Handy–Bessis bounds for the well 0.5 exp(2x) + 20 exp(x) + exp(−2x)

A particle on the whole line has H = ½p² + V, with V = 0.5 exp(2x) + 20 exp(x) + exp(−2x) and ħ = m = 1. Bound the lowest level, E₀.

Bounds, including derived ones, are rounded outwards (lower ones down, upper ones up). Widths and widening factors come from the printed numbers.

In z = eˣ the potential is 0.5z² + 20z + z⁻², and a prime is d/dx = z d/dz. The lowest state has no node, so μₜ = ∫zᵗψ dx are the moments of a positive measure. For a test function h, (H − E)h = R with
  R = −0.5h″ + (0.5z² + 20z + z⁻² − E)h.
At E = E₀, ∫Rψ dx = 0. Taking h = zᵗ for any integer t gives
  0.5μₜ₊₂ + 20μₜ₊₁ − [0.5t² + E]μₜ + μₜ₋₂ = 0
With μ₀ = 1, in terms of E, μ₁, μ₋₁ and μ₂,
  μ₋₂ = E − 20μ₁ − 0.5μ₂
  μ₋₃ = −20 − 0.5μ₁ + 0.5μ₋₁ + Eμ₋₁
  μ₃ = μ₁ + 2Eμ₁ − 2μ₋₁ − 40μ₂
  μ₋₄ = −0.5 + 2E + E² − 40μ₁ − 20Eμ₁ − 20μ₋₁ − μ₂ − 0.5Eμ₂

Their Hankel matrix must be positive, also when weighted by z. Where that fails, some h has R > 0, which the integral above forbids at E₀. At E = 15,
  h = z² − 4z + 4.83 − 1.27z⁻¹ + 0.1z⁻²
  h″ = 4z² − 4z − 1.27z⁻¹ + 0.4z⁻²
  R = 0.5z⁴ + 18z³ − 94.585z² + 157.965z − 96.8 + 17.685z⁻¹ + 3.13z⁻² − 1.27z⁻³ + 0.1z⁻⁴
R is positive for z > 0, with minimum 0.047 at z ≈ 0.457. As h > 0 too, the local energy E + R/h exceeds E, and E₀ > 15 (Barta).
At E = 16.2,
  h = z⁴ − 7z³ + 19.3z² − 26.1z + 18.104 − 6.13z⁻¹ + 1.06z⁻² − 0.09z⁻³ + 0.003z⁻⁴
  h″ = 16z⁴ − 63z³ + 77.2z² − 26.1z − 6.13z⁻¹ + 4.24z⁻² − 0.81z⁻³ + 0.048z⁻⁴
  R = 0.5z⁶ + 16.5z⁵ − 154.55z⁴ + 517.85z³ − 863.208z² + 787.885z − 396.0548 + 97.426z⁻¹ − 2.9865z⁻² − 4.207z⁻³ + 0.9874z⁻⁴ − 0.09z⁻⁵ + 0.003z⁻⁶
R is positive for z > 0, with minimum 0.0027 at z ≈ 0.439. Also h > 0, so E₀ > 16.2.
At E = 19,
  h = z³ − 4.4z² + 7.3z − 5.288 + 1.61z⁻¹ − 0.21z⁻² + 0.01z⁻³
  h″ = 9z³ − 17.6z² + 7.3z + 1.61z⁻¹ − 0.84z⁻² + 0.09z⁻³
  R = 0.5z⁵ + 17.8z⁴ − 107.85z³ + 235.756z² − 246.305z + 128.167 − 28.29z⁻¹ − 0.678z⁻² + 1.375z⁻³ − 0.21z⁻⁴ + 0.01z⁻⁵
R is positive for z > 0, with minimum 0.0082 at z ≈ 0.297. Here h changes sign at z ≈ 0.248 and 0.928. Kept only where h < 0, so that hR < 0, the test function is a trial state of energy below E, so E₀ < 19.
The table has the best bounds found as more moments are used, each with an exactly checked h. Diagonalization guides the search for E. The interval's width is relative to the first excitation energy, E₁ − E₀ ≈ 5.52.

moments | matrix size | E₀ | width | seconds
z⁻² to z² | 3 | ≥ 14.0 | — | 0.02
z⁻³ to z³ | 4 | ≥ 14.0 | — | 0.02
z⁻⁴ to z⁴ | 5 | ≥ 15.6 | — | 0.02
z⁻⁵ to z⁵ | 6 | [15.6, 18.4] | 0.51 | 0.03
z⁻⁶ to z⁶ | 7 | [16.35, 18.3] | 0.35 | 0.03
z⁻⁷ to z⁷ | 8 | [16.35, 17.10] | 0.14 | 0.04
z⁻⁸ to z⁸ | 9 | [16.60, 17.04] | 0.080 | 0.05
z⁻¹⁰ to z¹⁰ | 11 | [16.70, 16.82] | 0.022 | 0.07
z⁻¹² to z¹² | 13 | [16.742, 16.770] | 0.0051 | 0.1
z⁻¹⁴ to z¹⁴ | 15 | [16.7542, 16.7602] | 0.0011 | 0.1
z⁻¹⁶ to z¹⁶ | 17 | [16.7573, 16.75850] | 2.2×10⁻⁴ | 0.2

With moments from z⁻⁸ to z⁸: leaving out the matrix weighted by z widens the interval to [15.2, 20.7], by a factor of 13.

Let E* be the lowest level for V = 0.5 exp(2x) + 10 exp(x) + exp(−2x). With test functions h,
  R = −0.5h″ + (0.5z² + 10z + z⁻² − E)h
  0.5μₜ₊₂ + 10μₜ₊₁ − [0.5t² + E]μₜ + μₜ₋₂ = 0
  μ₋₂ = E − 10μ₁ − 0.5μ₂
  μ₋₃ = −10 − 0.5μ₁ + 0.5μ₋₁ + Eμ₋₁
  μ₃ = μ₁ + 2Eμ₁ − 2μ₋₁ − 20μ₂
At E = 10,
  h = z² − 4z + 5.25 − 1.8z⁻¹ + 0.2z⁻²
  h″ = 4z² − 4z − 1.8z⁻¹ + 0.8z⁻²
  R = 0.5z⁴ + 8z³ − 49.375z² + 93.6z − 69.4 + 16.9z⁻¹ + 2.85z⁻² − 1.8z⁻³ + 0.2z⁻⁴
R is positive for z > 0, with minimum 0.036 at z ≈ 0.554. Also h > 0, so E* > 10.
At E = 13,
  h = z³ − 6z² + 13.5z − 12.83 + 4.86z⁻¹ − 0.8z⁻² + 0.05z⁻³
  h″ = 9z³ − 24z² + 13.5z + 4.86z⁻¹ − 3.2z⁻² + 0.45z⁻³
  R = 0.5z⁵ + 7z⁴ − 70.75z³ + 218.585z² − 307.12z + 208.99 − 60.085z⁻¹ − 0.33z⁻² + 3.985z⁻³ − 0.8z⁻⁴ + 0.05z⁻⁵
R is positive for z > 0, with minimum 0.025 at z ≈ 0.998. Here h changes sign at z ≈ 0.258 and 1.22, so E* < 13.
Moments from z⁻¹⁶ to z¹⁶ put E* in [11.1536, 11.1553], and E* − E₀ in [−5.6049, −5.6020].